Proving Temple's hypothesis for ¹Σ⁺, ³Σ⁺ and ³Π in BBe⁷⁺ at R = 0.6 bohr

Two electrons move in the continuum around fixed nuclei: B and Be are a distance R apart, where R = 0.6. In atomic units Ĥ = h₁ + h₂ + 1/r₁₂, with h = −∇²/2 − 5/r_B − 4/r_Be. Energies omit the nuclear repulsion, 20/0.6 ≈ 33.333. The point group is C∞v, of whose rotations about the z axis only multiples of 45° are used to sort the states. In each of the sectors ¹Σ⁺ (totally symmetric), ³Σ⁺ and ³Π (transforming like x), the levels are E₀ ≤ E₁ ≤ …, with each multiplet counted once. How much repulsion must a bound on E₁ keep for Temple's inequality to bound E₀?

Bounds are rounded outwards (lower ones and ρ down, upper ones up). Gaps and widths come from the printed numbers, and the gaps are rounded up.

For a normalized ψ of K symmetrized correlated Gaussians, λ = ⟨Ĥ⟩ is an upper bound and r = (Ĥ − λ)ψ is the residual. If λ < ρ ≤ E₁, then (Ĥ − E₀)(Ĥ − ρ) ≥ 0, which gives Temple's E₀ ≥ λ − ‖r‖²/(ρ − λ). Even with half its kinetic energy, h is certified to stay above −33. So with T the electrons' kinetic energy and any s > 0, Ĥ + c ≥ (T + s)/2 for c = 66 + s/2. Dividing the product by Ĥ + c discounts the residual's short wavelengths, and gives the weighted bound E₀ ≥ λ − μ(ρ + c)/(ρ − λ) for a certified μ ≥ 2⟨r|(T + s)⁻¹|r⟩. Both norms are rounded up far enough to cover the rounding of λ.

The states of h below −1.94 are counted by the eigenvalues above 1 of its Birman–Schwinger kernel. Expanding that in 1300 Sturmians, with a bound on the rest, shows that eigenvalue number 31 is at most 0.954, so there are only 30: 10×σ + 6×π + 3×δ + φ. Gaussian orbitals |i⟩ approximate those, and 3×σ + 2×π more, marked °, allow for correlation. Bounds on their residuals prove h ≥ Σ eᵢ|i⟩⟨i| − 1.94(1 − P), where P projects on all 37. These are the main ones used below, with their radius about the centre of charge, their mean inverse distance from each kind of centre (which shows where they sit) and their e:

orbital | √⟨r²⟩ | ⟨1/r_B⟩ | ⟨1/r_Be⟩ | e
1σ | 0.393 | 4.41 | 2.37 | −19.943
2σ | 0.518 | 2.58 | 3.75 | −13.803
1π | 0.771 | 1.60 | 1.49 | −8.097
3σ | 1.07 | 1.40 | 1.12 | −6.756
4σ | 1.3 | 1.03 | 1.19 | −5.122
2π | 1.2 | 1.04 | 1.05 | −4.633
3π | 1.7 | 0.80 | 0.77 | −3.884
6σ | 2.1 | 0.71 | 0.62 | −3.400
8σ | 2.5 | 0.57 | 0.62 | −2.748
4π | 2.5 | 0.57 | 0.58 | −2.578
10σ | 3.5 | 0.43 | 0.39 | −2.043
7π° | 1.2 | 1.84 | 1.99 | −0.558
12σ° | 1.1 | 2.68 | 3.35 | −0.539
13σ° | 1.3 | 3.56 | 1.99 | 0.632

Without repulsion a configuration has its bare energy, the sum of its e. A state with an electron outside P is only known to lie above −19.943 − 1.94 = −21.883, a ceiling on every bound from these orbitals. Bazley's projection restores part of the repulsion: by Cauchy–Schwarz, 1/r₁₂ is at least the operator that is (Q r₁₂ Q)⁻¹ on a set Q of configurations and 0 elsewhere, so that replacement lowers every level. A bound is set either by an eigenvalue of the matrix inside Q or by something left outside. Q starts from the lowest two configurations. Each later step adds the lowest one outside if that holds the bound down, and otherwise the one that gains most at that step. The first few give a certificate: with their bare energies D on a diagonal and a rounded matrix M ≥ Q r₁₂ Q, completing squares in D + M⁻¹ − x leaves as many negative ones as there are eigenvalues below x. That is done with the exact M⁻¹ and shown rounded, without terms under 0.0005, and rounding M and x can leave it a little below the table's row for the same configurations. The conclusions use each table's last row, and not these short certificates. Each table also shows how far below λ the two bounds on E₀ fall with that ρ, rounded up.

¹Σ⁺ has 13·14/2 (σ⊗σ) + 8·9/2 (π⊗π) + 3·4/2 (δ⊗δ) + 1·2/2 (φ⊗φ) = 134 configurations. With K = 256 (39 s), λ = −37.2050462, ‖r‖² = 2.54, s = 10, c = 71 and μ = 5.47×10⁻⁶.

added to Q | its bare energy | ρ set by | ρ | ρ − λ | Temple gap | weighted gap
nothing |  | 1σ 2σ | −33.75 | 3.4550462 | 0.736 | 0.0000590
(1σ)² | −19.943 − 19.943 = −39.886 | 1σ 2σ | −33.75 | 3.4550462 | 0.736 | 0.0000590
1σ 2σ | −19.943 − 13.803 = −33.746 | Q's matrix | −31.73 | 5.4750462 | 0.464 | 0.0000393
1σ 4σ | −19.943 − 5.122 = −25.065 | Q's matrix | −31.68 | 5.5250462 | 0.460 | 0.0000390
1σ 12σ° | −19.943 − 0.539 = −20.482 | Q's matrix | −31.63 | 5.5750462 | 0.456 | 0.0000387
1σ 8σ | −19.943 − 2.748 = −22.691 | Q's matrix | −31.59 | 5.6150462 | 0.453 | 0.0000384
2σ 3σ | −13.803 − 6.756 = −20.559 | Q's matrix | −31.57 | 5.6350462 | 0.451 | 0.0000383
all 134 |  | Q's matrix | −31.35 | 5.8550462 | 0.434 | 0.0000371

Dropping the repulsion already gives ρ > λ. For the first three, with x = −31.686:

rows of M | rows of M⁻¹, to four decimals | diagonal of D + M⁻¹ − x
0.478  −0.083  −0.016 | 2.1569  0.3619  0.0606 | −6.0431
−0.083  0.516  −0.127 | 0.3619  2.0454  0.2000 | −0.0146
−0.016  −0.127  1.328 | 0.0606  0.2000  0.7729 | 7.3939

The quadratic form is about 7.394(v₃ + 0.008v₁ + 0.027v₂)² − 6.044(v₁ − 0.060v₂)² + 0.0015v₂². Outside Q nothing is below (2σ)² at −27.606, so E₁ ≥ −31.686, against the table's −31.68.

³Σ⁺ has 13·12/2 (σ⊗σ) + 8·7/2 (π⊗π) + 3·2/2 (δ⊗δ) = 109 configurations. With K = 256 (37 s), λ = −32.2000183, ‖r‖² = 2.67, s = 20, c = 76 and μ = 7.84×10⁻⁶.

added to Q | its bare energy | ρ set by | ρ | ρ − λ | Temple gap | weighted gap
nothing |  | 1σ 3σ | −26.699 | 5.5010183 | 0.486 | 0.0000703
1σ 2σ | −19.943 − 13.803 = −33.746 | 1σ 3σ | −26.699 | 5.5010183 | 0.486 | 0.0000703
1σ 3σ | −19.943 − 6.756 = −26.699 | Q's matrix | −25.747 | 6.4530183 | 0.414 | 0.0000611
1σ 6σ | −19.943 − 3.400 = −23.343 | Q's matrix | −25.719 | 6.4810183 | 0.412 | 0.0000609
1σ 13σ° | −19.943 + 0.632 = −19.311 | Q's matrix | −25.699 | 6.5010183 | 0.411 | 0.0000607
1σ 10σ | −19.943 − 2.043 = −21.986 | Q's matrix | −25.678 | 6.5220183 | 0.410 | 0.0000605
2σ 4σ | −13.803 − 5.122 = −18.925 | Q's matrix | −25.669 | 6.5310183 | 0.409 | 0.0000605
all 109 |  | Q's matrix | −25.637 | 6.5630183 | 0.407 | 0.0000602

Dropping the repulsion already gives ρ > λ. For the first three, with x = −25.72:

rows of M | rows of M⁻¹, to four decimals | diagonal of D + M⁻¹ − x
0.729  −0.023  −0.008 | 1.3729  0.0326  0.0099 | −6.6531
−0.023  1.052  −0.270 | 0.0326  0.9855  0.1332 | 0.0065
−0.008  −0.270  1.999 | 0.0099  0.1332  0.5183 | 2.8953

The quadratic form is about −6.653(v₁ − 0.005v₂ − 0.001v₃)² + 2.895(v₃ + 0.046v₂)² + 0.0005v₂². Outside Q nothing is below 1σ 4σ at −25.065, so E₁ ≥ −25.72, against the table's −25.719.

³Π has 13·8 (σ⊗π) + 8·3 (π⊗δ) + 3·1 (δ⊗φ) = 131 configurations. With K = 256 (59 s), λ = −26.669656, ‖r‖² = 3.31, s = 20, c = 76 and μ = 4.37×10⁻⁵. This ψ also reaches ³Φ, which Bazley's bound puts above −21.932.

added to Q | its bare energy | ρ set by | ρ | ρ − λ | Temple gap | weighted gap
nothing |  | 1σ 2π | −24.576 | 2.093656 | 1.59 | 0.001074
1σ 1π | −19.943 − 8.097 = −28.040 | 1σ 2π | −24.576 | 2.093656 | 1.59 | 0.001074
1σ 2π | −19.943 − 4.633 = −24.576 | 1σ 3π | −23.827 | 2.842656 | 1.17 | 0.000803
1σ 3π | −19.943 − 3.884 = −23.827 | Q's matrix | −23.736 | 2.933656 | 1.13 | 0.000779
1σ 4π | −19.943 − 2.578 = −22.521 | Q's matrix | −23.707 | 2.962656 | 1.12 | 0.000772
1σ 7π° | −19.943 − 0.558 = −20.501 | Q's matrix | −23.674 | 2.995656 | 1.11 | 0.000764
2σ 1π | −13.803 − 8.097 = −21.900 | Q's matrix | −23.671 | 2.998656 | 1.11 | 0.000763
all 131 |  | Q's matrix | −23.655 | 3.014656 | 1.10 | 0.000759

Dropping the repulsion already gives ρ > λ. For the first three, with x = −23.737:

rows of M | rows of M⁻¹, to four decimals | diagonal of D + M⁻¹ − x
0.837  −0.049  −0.202 | 1.2333  0.0459  0.1487 | −3.0697
−0.049  1.194  0.038 | 0.0459  0.8398  −0.0136 | 0.0008
−0.202  0.038  1.664 | 0.1487  −0.0136  0.6193 | 0.5293

The quadratic form is about −3.070(v₁ − 0.015v₂ − 0.048v₃)² + 0.537(v₃ − 0.021v₂)² + 0.0013v₂². Outside Q nothing is below 1σ 4π at −22.521, so E₁ ≥ −23.737, against the table's −23.736.

Below, E₀ is enclosed by λ and the smallest gap. Separate Ritz calculations bound E₁ from above. The width of E₀'s enclosure is given relative to the ionization energy (the ion's ground energy, from a separate trial function, less this level's upper bound: −19.940 + 37.205 = 17.265 for ¹Σ⁺, −19.940 + 32.200 = 12.260 for ³Σ⁺, −19.940 + 26.669 = 6.729 for ³Π).

sector | leading configurations of E₀ → E₁ (uncertified) | E₀ | width | E₁ | E₁ − E₀
¹Σ⁺ | (1σ)² (98%) → 1σ 2σ (98%) | [−37.2050833, −37.2050462] | 0.00021% | [−31.35, −31.117] | [5.855, 6.089]
³Σ⁺ | 1σ 2σ (over 99%) → 1σ 3σ (99%) | [−32.2000785, −32.2000183] | 0.00049% | [−25.637, −25.617] | [6.563, 6.584]
³Π | 1σ 1π (99%) → 1σ 2π (98%) | [−26.670415, −26.669656] | 0.011% | [−23.655, −23.613] | [3.014, 3.058]

The second Ritz value of ψ's Gaussians, −25.566 in ³Σ⁺ and −23.584 in ³Π, is above E₁ and would be a false ρ. The lowest triplet is ³Σ⁺, as the same methods give ³Π ≥ −26.670415, ³Δ ≥ −23.342, ³Φ ≥ −21.932 and at least −21.883 in every other sector.